Sums of squares for the gap of a 5-state chain with a matrix-product ground state

On an infinite chain with the states |0⟩, |1⟩, |2⟩, |3⟩, |4⟩, Ω has amplitudes ⋯A(s₁)A(s₂)⋯, where
A(0) = [[0,1,0], [0,0,1], [1,0,0]]
A(1) = [[1,0,0], [0,2,0], [0,0,1]]
A(2) = [[1,0,0], [0,0,0], [0,0,1]]
A(3) = [[0,0,0], [0,0,0], [0,2,0]]
A(4) = [[0,0,1], [1,0,0], [0,1,0]]
In H = Σhᵢ, each h projects 2 adjacent sites on the kernel of their density matrix in Ω. Bound the bulk gap Δ.

All bounds are rounded outwards (lower ones down, upper ones up). The factor after “at least” comes from the printed bounds, and is rounded down.

The entries of A(s₁)A(s₂) give the 2-site states that occur in Ω:
(1,1): |04⟩ + |11⟩ + |12⟩ + |21⟩ + |22⟩ + |40⟩
(1,2): 2|01⟩ + |10⟩ + |20⟩ + 2|43⟩ + |44⟩
(1,3): |00⟩ + |14⟩ + |24⟩ + |41⟩ + |42⟩
(2,1): |00⟩ + 2|14⟩ + |41⟩ + |42⟩
(2,2): 2|03⟩ + |04⟩ + 4|11⟩ + |40⟩
(2,3): |01⟩ + |02⟩ + 2|10⟩ + |44⟩
(3,1): |01⟩ + |02⟩ + |10⟩ + |20⟩ + 2|34⟩ + |44⟩
(3,2): |00⟩ + 2|13⟩ + |14⟩ + 2|23⟩ + |24⟩ + 4|31⟩ + 2|41⟩
(3,3): |04⟩ + |11⟩ + |12⟩ + |21⟩ + |22⟩ + 2|30⟩ + |40⟩
They span 9 of 25 dimensions. Products of length 2 span all 3×3 matrices and 3 sites have exactly 9 zero-energy states. So on any longer stretch those differ only by their end indices, and Ω is the infinite chain's only one. The range of h, split into the parts P that it does not mix, is the orthogonal complement, spanned by these orthogonal vectors (squared norms in brackets):
P₁: φ₁ = |32⟩ (1)
P₂: φ₂ = |33⟩ (1)
P₃: φ₃ = |13⟩ − |23⟩ (2); φ₄ = |13⟩ + |23⟩ − |31⟩ (3); φ₅ = |14⟩ + |24⟩ − |41⟩ − |42⟩ (4); φ₆ = 4|00⟩ − |14⟩ − |24⟩ − |41⟩ − |42⟩ (20); φ₇ = |13⟩ + |23⟩ + 2|31⟩ − 6|41⟩ + 6|42⟩ (78)
P₄: φ₈ = |01⟩ − |02⟩ − |43⟩ (3); φ₉ = |01⟩ + |02⟩ − |10⟩ − |20⟩ (4); φ₁₀ = |01⟩ + |02⟩ + |10⟩ + |20⟩ − 4|44⟩ (20); φ₁₁ = |01⟩ + 11|02⟩ − 9|10⟩ + 21|20⟩ − 15|34⟩ − 10|43⟩ + 6|44⟩ (1005)
P₅: φ₁₂ = |04⟩ − |40⟩ (2); φ₁₃ = |12⟩ − |21⟩ (2); φ₁₄ = |03⟩ + |04⟩ − |11⟩ − |22⟩ + |40⟩ (5); φ₁₅ = 2|03⟩ − |11⟩ − |12⟩ − |21⟩ + 3|22⟩ (16); φ₁₆ = 6|03⟩ − 4|04⟩ − |11⟩ + 5|12⟩ + 5|21⟩ − |22⟩ − 4|40⟩ (120)

The transfer map E(X) = ΣA(s)XA(s)ᵀ is [[2,1,1], [1,4,1], [1,5,2]] on X₁₁,X₂₂,X₃₃ and [[2,1,1], [1,2,1], [1,1,2]] on X₁₂,X₂₃,X₃₁ (likewise transposed). From (x − 1)⁶(x − 4)²(x − 6) = 0 its top eigenvalue is λ = 6, with left eigenvector L = diag(1, 3, 1) and right R = diag(3, 5, 7). The next in modulus is 4, so the correlation length is 2.47.

Upper bound. Superpose, with phases zˣ = e^(ikx), the states in which site x has B in place of A, where B(0) = 3e₂₂ + 2e₃₃, B(1) = e₁₃ + 2e₂₁ + 3e₃₂, B(2) = e₁₃, B(3) = 0, B(4) = 4e₂₃ in matrix units eᵢⱼ. A term of H feels only the copies with B under it, and each φ with N ≠ 0 contributes:
φ | N = ⟨φ|BA + zAB⟩ | tr(N†LNR)/‖φ‖²
φ₄ | 4e₁₂ − 4ze₃₁ | 128/3
φ₅ | (2−3z)e₁₂ + (−6+6z)e₂₃ + (3−2z)e₃₁ | 404 − 402 cos k
φ₆ | (−2+9z)e₁₂ + (2−2z)e₂₃ + (5−2z)e₃₁ | 34 − (102/5) cos k
φ₇ | (4−18z)e₁₂ − 4ze₃₁ | 874/39 − (120/13) cos k
φ₈ | 2ze₁₁ + (−2+3z)e₂₂ | 69 − 60 cos k
φ₉ | (−2+2z)e₁₁ + (4−3z)e₂₂ + (1−2z)e₃₃ | 217/2 − 103 cos k
φ₁₀ | (2+2z)e₁₁ + (−8+9z)e₂₂ + (7−10z)e₃₃ | 1621/10 − (779/5) cos k
φ₁₁ | (12+2z)e₁₁ + (−68−51z)e₂₂ + (−3−60z)e₃₃ | 44694/335 + (35568/335) cos k
φ₁₂ | 2ze₁₃ − e₂₁ + (2−3z)e₃₂ | 51 − 30 cos k
φ₁₃ | 2e₂₁ − 3ze₃₂ | 81/2
φ₁₄ | (−2+4z)e₁₃ + (5−4z)e₂₁ | 509/5 − (472/5) cos k
φ₁₅ | (−4−4z)e₂₁ + (2−6z)e₃₂ | 61/2 + (21/2) cos k
φ₁₆ | (8−16z)e₁₃ + (−20−4z)e₂₁ + 10e₃₂ | 1621/30 − (44/15) cos k
The sum 1253.9 − 761.09 cos k, over λ²tr(LR) = 900, is the energy per site: 0.5476 at k = 0. Copies 0,1,2,3 sites apart overlap by 99/25, 67/45, 281/270, 379/540, and the Fourier sum of all overlaps is the squared norm per site, 331/25. So Δ ≤ 0.0414. The single mode Σₓe^(ikx)(Oₓ − ⟨O⟩)Ω with O = |1⟩⟨4| and k = 0 gives 0.287. Optimizing B on 1, 2, 3 sites (36, 180, 900 parameters, 6 s) gives Δ ≤ 0.0236, 0.0198, 0.0194 at k = 0.

Lower bounds. Let εₘ be the least nonzero level of m consecutive terms with open ends. Terms more than 1 apart commute, so their products are ≥ 0, and ‖h‖ ≤ 1. Squaring the block and adding its translates, as Knabe did, then gives Δ ≥ (mεₘ − 1)/(m − 1), which no length below makes positive. More flexibly, a semidefinite program makes Σᵢⱼhᵢhⱼ/(m − |i − j|) − γΣhᵢ/m + Y⊗1 − 1⊗Y ≥ 0 on the block, where Y acts on the excited states of m − 1 terms, within each class of strings that they connect. Over all translates Y cancels and only distant products are missing, so H² ≥ γH and Δ ≥ γ.
m | largest matrix | εₘ ≥ | unknowns in Y | γ | seconds
2 | 41 | 0.1039 | 42 | fails (≈ −0.50) | 0.08
3 | 208 | 0.0680 | 2188 | fails (≈ −0.018) | 8

So Δ ≤ 0.0194, and none of these lower bounds is positive. The level ε₃ exceeds Δ by a factor of at least 3.5. A ring of 6 sites has gap 0.0155 (uncertified).